Low levels of a power plus a logarithm, bounded by tangent power laws

In the continuum in three dimensions, H = −∇² + V(r) (ħ = 1, mass ½), with V(r) = √r + 15 ln r. A level (n,ℓ) has n radial nodes and angular momentum ℓ. Bound (0,0), (0,1), (1,0), (0,2), (0,3), (1,2), (0,4), (1,3) and (3,0), with errors relative to each level's kinetic energy.

Bounds are rounded outwards (lower ones down, upper ones up). Errors and gaps come from the printed numbers.

Here V′ = 15/r + 0.5/√r is positive, and V″ = −15/r² − 0.25/r^(3/2). If V is a convex function of h(r), each tangent c + a h lies below V and bounds every level from below, by min–max. Concavity gives upper bounds. Any contact radius t is valid. The tables round the best t, and give the tangent's a and c, the level in the potential a h, and the bound that results. Errors are measured from the middle of the node count's intervals, in the last table.

For h = −1/r, rV″ + 2V′ = 15/r + 0.75/√r is positive, so V is convex in h. Then a = 15t + 0.5t^(3/2) and c = 15 + 1.5√t + 15 ln(t). The Coulomb levels give E ≥ c − 0.25a²/N², with N = n + ℓ + 1. This is best where t³V′ = 15t² + 0.5t^(5/2) equals 2N².
level | N | t | a | c | level of a h | lower | error
(0,0) | 1 | 0.36 | 5.508 | 0.575 | −7.585 | −7.01 | 40%
(0,1) | 2 | 0.72 | 11.105 | 11.345 | −7.708 | 3.63 | 21%
(1,0) | 2 | 0.72 | 11.105 | 11.345 | −7.708 | 3.63 | 62%
(0,2) | 3 | 1.08 | 16.761 | 17.713 | −7.804 | 9.90 | 14%
(0,3) | 4 | 1.43 | 22.305 | 22.159 | −7.774 | 14.38 | 10%
(1,2) | 4 | 1.43 | 22.305 | 22.159 | −7.774 | 14.38 | 31%
(0,4) | 5 | 1.79 | 28.0474 | 25.740 | −7.867 | 17.87 | 8.4%
(1,3) | 5 | 1.79 | 28.0474 | 25.740 | −7.867 | 17.87 | 25%
(3,0) | 4 | 1.43 | 22.305 | 22.159 | −7.774 | 14.38 | 73%

For h = r², rV″ − V′ = −30/r − 0.75/√r is negative, so V is concave in h. Then a = 7.5/t² + 0.25/t^(3/2) and c = −7.5 + 0.75√t + 15 ln(t). The oscillator gives E ≤ c + M√a, with M = 4n + 2ℓ + 3. This is best where t³V′ = 15t² + 0.5t^(5/2) equals 0.5M².
level | M | t | a | c | level of a h | upper | error
(0,0) | 3 | 0.54 | 26.350 | −16.192 | 15.400 | −0.79 | 41%
(0,1) | 5 | 0.9 | 9.5521 | −8.369 | 15.453 | 7.09 | 24%
(1,0) | 7 | 1.25 | 4.9789 | −3.314 | 15.619 | 12.31 | 50%
(0,2) | 7 | 1.25 | 4.9789 | −3.314 | 15.619 | 12.31 | 17%
(0,3) | 9 | 1.61 | 3.0158 | 0.595 | 15.629 | 16.23 | 13%
(1,2) | 11 | 1.96 | 2.0434 | 3.644 | 15.724 | 19.37 | 32%
(0,4) | 11 | 1.96 | 2.0434 | 3.644 | 15.724 | 19.37 | 11%
(1,3) | 13 | 2.3 | 1.48944 | 6.131 | 15.866 | 22.00 | 27%
(3,0) | 15 | 2.7 | 1.0852 | 8.631 | 15.626 | 24.26 | 52%

For h = ln r, rV″ + V′ = 0.25/√r is positive, so V is convex in h. Then a = 15 + 0.5√t and c = √t − 0.5√t ln(t). By scaling, E ≥ c + a[ε − ½ ln a], where ε is a node-count bound for −∇² + ln r.
level | ε | t | a | c | level of a h | lower | error
(0,0) | 1.0443 | 0.44 | 15.3317 | 0.9356 | −4.9163 | −3.981 | 0.32%
(0,1) | 1.6411 | 0.8 | 15.447 | 0.9942 | 4.2076 | 5.201 | 0.25%
(1,0) | 1.8474 | 0.98 | 15.495 | 0.9999 | 7.3933 | 8.393 | 0.57%
(0,2) | 2.0133 | 1.15 | 15.536 | 0.9974 | 9.9698 | 10.967 | 0.19%
(0,3) | 2.2841 | 1.51 | 15.6144 | 0.9756 | 14.2092 | 15.184 | 0.18%
(1,2) | 2.3874 | 1.67 | 15.6461 | 0.9609 | 15.8384 | 16.799 | 0.46%
(0,4) | 2.4971 | 1.86 | 15.6819 | 0.9406 | 17.5770 | 18.517 | 0.16%
(1,3) | 2.5797 | 2 | 15.7071 | 0.9241 | 18.8900 | 19.814 | 0.43%
(3,0) | 2.5957 | 2.1 | 15.7246 | 0.9116 | 19.1539 | 20.065 | 0.86%

For h = √r, rV″ + V′/2 = −7.5/r is negative, so V is concave in h. Then a = 30/√t + 1 and c = 15 ln(t) − 30. By scaling, E ≤ c + ε a^(4/5), where ε is a node-count bound for −∇² + √r.
level | ε | t | a | c | level of a h | upper | error
(0,0) | 1.8334 | 0.47 | 44.7595 | −41.325 | 38.368 | −2.95 | 13%
(0,1) | 2.3005 | 0.83 | 33.929 | −32.795 | 38.573 | 5.78 | 7.2%
(1,0) | 2.5507 | 1.07 | 30.002 | −28.985 | 38.760 | 9.78 | 17%
(0,2) | 2.6576 | 1.18 | 28.617 | −27.517 | 38.886 | 11.37 | 5.0%
(0,3) | 2.9545 | 1.54 | 25.1747 | −23.523 | 39.017 | 15.50 | 3.9%
(1,2) | 3.1204 | 1.76 | 23.61335 | −21.5203 | 39.1504 | 17.64 | 10%
(0,4) | 3.2124 | 1.89 | 22.822 | −20.451 | 39.220 | 18.77 | 3.1%
(1,3) | 3.3576 | 2.1 | 21.702 | −18.871 | 39.376 | 20.51 | 8.4%
(3,0) | 3.4522 | 2.3 | 20.781 | −17.506 | 39.105 | 21.60 | 19%

A validated node count gives the true levels. They are shown with the gap between the best bounds above and the uncertified kinetic energy and mean radius:
level | E between | envelope gap | ⟨T⟩ | ⟨r⟩
(0,0) | −3.9567 and −3.9566 | 13% | 7.67 | 0.502
(0,1) | 5.2200 and 5.2201 | 7.5% | 7.73 | 0.859
(1,0) | 8.4374 and 8.4375 | 18% | 7.76 | 1.13
(0,2) | 10.9820 and 10.9821 | 5.2% | 7.77 | 1.21
(0,3) | 15.1982 and 15.1983 | 4.0% | 7.81 | 1.57
(1,2) | 16.8350 and 16.8351 | 11% | 7.83 | 1.84
(0,4) | 18.5293 and 18.5294 | 3.2% | 7.84 | 1.92
(1,3) | 19.8476 and 19.8477 | 8.9% | 7.86 | 2.19
(3,0) | 20.1328 and 20.1329 | 20% | 7.87 | 2.39

Of the eight steps between these levels in order of energy, the envelopes prove (0,0) < (0,1), (0,1) < (1,0), (1,0) < (0,2), (0,2) < (0,3), (0,3) < (1,2), (1,2) < (0,4) and (0,4) < (1,3). Convexity in −1/r itself (Baumgartner–Grosse–Martin) puts (1,0) above (0,1), (1,2) above (0,3) and (1,3) above (0,4), in fact by 3.2, 1.6 and 1.3. Concavity in r² puts (1,0) below (0,2) and (1,2) below (0,4), in fact by 2.5 and 1.7.